Testing the harmonic approximation for a quadratic-plus-quartic potential in three dimensions

(a) A particle in three dimensions has H = −∇² + V with V = r⁴ + r²/2 (ħ²/2m = 1). E₀ is its lowest energy. Let C be the estimate of E₀ from the harmonic approximation at the minimum of V. Prove or refute the claim E₀ ≥ C.
(b) E₀ is its lowest energy with angular momentum ℓ = 1. The rest is as in (a).
(c) E₀ is its lowest energy with angular momentum ℓ = 3. The rest is as in (a).

Bounds are rounded outwards (lower ones down, upper ones up), and in the proof C is rounded towards E₀. Gaps and percentages come from the rounded numbers as printed.

(a) The ground state has no node, so work among radial states. Here ∇²ψ = ψ″ + 2ψ′/r, with weight r².

V is least at r = 0, where V ≈ (1/2)r², a 3-dimensional oscillator. So C = 3√(1/2) = 3√2/2 < 2.13.

For real W(r), integrating ‖ψ′ + Wψ‖² by parts gives H = A†A + U, with A = d/dr + W and U = V + div W − W², where div W = W′ + 2W/r (it is enough to treat ψ that vanish near r = 0). As A†A ≥ 0, E₀ ≥ inf U, and a number lies under U if the difference can be written with no negative term. With W = ar, U = r⁴ + (1/2 − a²)r² + 3a, and inf U is largest near a = 1.56. For W = 3r/2,
  div W = 9/2 and W² = 9r²/4
  U = r⁴ − 7r²/4 + 9/2
  U − 239/64 = r⁴ − 7r²/4 + 49/64 = (r² − 7/8)² ≥ 0
so E₀ ≥ 239/64 > 3.73. That exceeds C, so the claim is true here.

Upper bound. The mean energy of any trial state is at least E₀. The state ψ = e^(−ar²/2) has ⟨rⁿ⁺²⟩/⟨rⁿ⟩ = (n + 3)/(2a), and kinetic energy 3a/2. So ⟨H⟩ = 3a/2 + 15/(4a²) + 3/(4a), which has a minimum near a = 1.81, and a = 7/4 gives E₀ ≤ 21/8 + 60/49 + 3/7 = 1677/392 < 4.28.

A more flexible state does better. Take ψ = (1 + 2r²/3)φ with φ = e^(−5r²/4), so that ψ′/φ = −5r³/3 − 7r/6. Averaging over the normalized φ², ⟨rⁿ⁺²⟩/⟨rⁿ⟩ = (n + 3)/5, so ⟨r²⟩ = 3/5, ⟨r⁴⟩ = 3/5, ⟨r⁶⟩ = 21/25 and ⟨r⁸⟩ = 189/125. Then
  norm = ⟨4r⁴/9 + 4r²/3 + 1⟩ = 4/15 + 4/5 + 1 = 31/15
  kinetic = ⟨25r⁶/9 + 35r⁴/9 + 49r²/36⟩ = 7/3 + 7/3 + 49/60 = 329/60
  potential = ⟨4r⁸/9 + 14r⁶/9 + 5r⁴/3 + r²/2⟩ = 84/125 + 98/75 + 1 + 3/10 = 2459/750
and E₀ ≤ (329/60 + 2459/750)/(31/15) = 13143/3100 < 4.24.

So 3.73 ≤ E₀ ≤ 4.24, a gap of 12% of the zero-point energy. Numerically (uncertified) E₀ ≈ 4.237. On the same scale the lower bound misses it by 12%, and the upper bounds 4.28 and 4.24 by 1.0% and 0.071%. C ≈ 2.121 lies below the numerical E₀ by 50% of that scale.

(b) Writing ψ = rYf(r), with Y a spherical harmonic, makes f a radial function in 5 dimensions, with ∇²f = f″ + 4f′/r and weight r⁴.

V is least at r = 0, where V ≈ (1/2)r², a 5-dimensional oscillator. So C = 5√(1/2) = 5√2/2 < 3.536.

For real W(r), integrating ‖f′ + Wf‖² by parts gives H = A†A + U, with A = d/dr + W and U = V + div W − W², where div W = W′ + 4W/r (it is enough to treat f that vanish near r = 0). With W = ar, U = r⁴ + (1/2 − a²)r² + 5a, and inf U is largest near a = 1.81. For W = 2r,
  div W = 10 and W² = 4r²
  U = r⁴ − 7r²/2 + 10
  U − 111/16 = r⁴ − 7r²/2 + 49/16 = (r² − 7/4)² ≥ 0
so E₀ ≥ 111/16 > 6.937. That exceeds C, so the claim is true here.

Upper bound. The state f = e^(−ar²/2) has ⟨rⁿ⁺²⟩/⟨rⁿ⟩ = (n + 5)/(2a), and kinetic energy 5a/2. So ⟨H⟩ = 5a/2 + 35/(4a²) + 5/(4a), which has a minimum near a = 2.00, and a = 2 gives E₀ ≤ 5 + 35/16 + 5/8 = 125/16 < 7.813.

A more flexible state does better. Take f = (1 + r²/2)φ with φ = e^(−5r²/4), so that f′/φ = −5r³/4 − 3r/2. Averaging over the normalized φ², ⟨rⁿ⁺²⟩/⟨rⁿ⟩ = (n + 5)/5, so ⟨r²⟩ = 1, ⟨r⁴⟩ = 7/5, ⟨r⁶⟩ = 63/25 and ⟨r⁸⟩ = 693/125. Then
  norm = ⟨r⁴/4 + r² + 1⟩ = 7/20 + 1 + 1 = 47/20
  kinetic = ⟨25r⁶/16 + 15r⁴/4 + 9r²/4⟩ = 63/16 + 21/4 + 9/4 = 183/16
  potential = ⟨r⁸/4 + 9r⁶/8 + 3r⁴/2 + r²/2⟩ = 693/500 + 567/200 + 21/10 + 1/2 = 6821/1000
and E₀ ≤ (183/16 + 6821/1000)/(47/20) = 36517/4700 < 7.770.

So 6.937 ≤ E₀ ≤ 7.770, a gap of 11% of the height above the bottom of the well. Numerically (uncertified) E₀ ≈ 7.7592. On the same scale the lower bound misses it by 11%, and the upper bounds 7.813 and 7.770 by 0.69% and 0.14%. C ≈ 3.5355 lies below the numerical E₀ by 54% of that scale.

(c) Writing ψ = r³Yf(r), with Y a spherical harmonic, makes f a radial function in 9 dimensions, with ∇²f = f″ + 8f′/r and weight r⁸.

V is least at r = 0, where V ≈ (1/2)r², a 9-dimensional oscillator. So C = 9√(1/2) = 9√2/2 < 6.364.

For real W(r), integrating ‖f′ + Wf‖² by parts gives H = A†A + U, with A = d/dr + W and U = V + div W − W², where div W = W′ + 8W/r (it is enough to treat f that vanish near r = 0). With W = ar, U = r⁴ + (1/2 − a²)r² + 9a, and inf U is largest near a = 2.16. For W = 2r,
  div W = 18 and W² = 4r²
  U = r⁴ − 7r²/2 + 18
  U − 119/8 = r⁴ − 7r²/2 + 25/8 = (r² − 7/4)² + 1/16 ≥ 0
so E₀ ≥ 119/8 = 14.875. That exceeds C, so the claim is true here.

Upper bound. The state f = e^(−ar²/2) has ⟨rⁿ⁺²⟩/⟨rⁿ⟩ = (n + 9)/(2a), and kinetic energy 9a/2. So ⟨H⟩ = 9a/2 + 99/(4a²) + 9/(4a), which has a minimum near a = 2.30, and a = 7/3 gives E₀ ≤ 21/2 + 891/196 + 27/28 = 1569/98 < 16.011.

A more flexible state does better. Take f = (1 + 4r²/3)φ with φ = e^(−3r²/2), so that f′/φ = −4r³ − r/3. Averaging over the normalized φ², ⟨rⁿ⁺²⟩/⟨rⁿ⟩ = (n + 9)/6, so ⟨r²⟩ = 3/2, ⟨r⁴⟩ = 11/4, ⟨r⁶⟩ = 143/24 and ⟨r⁸⟩ = 715/48. Then
  norm = ⟨16r⁴/9 + 8r²/3 + 1⟩ = 44/9 + 4 + 1 = 89/9
  kinetic = ⟨16r⁶ + 8r⁴/3 + r²/9⟩ = 286/3 + 22/3 + 1/6 = 617/6
  potential = ⟨16r⁸/9 + 32r⁶/9 + 7r⁴/3 + r²/2⟩ = 715/27 + 572/27 + 77/12 + 3/4 = 329/6
and E₀ ≤ (617/6 + 329/6)/(89/9) = 1419/89 < 15.944.

So 14.875 ≤ E₀ ≤ 15.944, a gap of 6.7% of the height above the bottom of the well. Numerically (uncertified) E₀ ≈ 15.9306. On the same scale the lower bound misses it by 6.6%, and the upper bounds 16.011 and 15.944 by 0.50% and 0.084%. C ≈ 6.3640 lies below the numerical E₀ by 60% of that scale.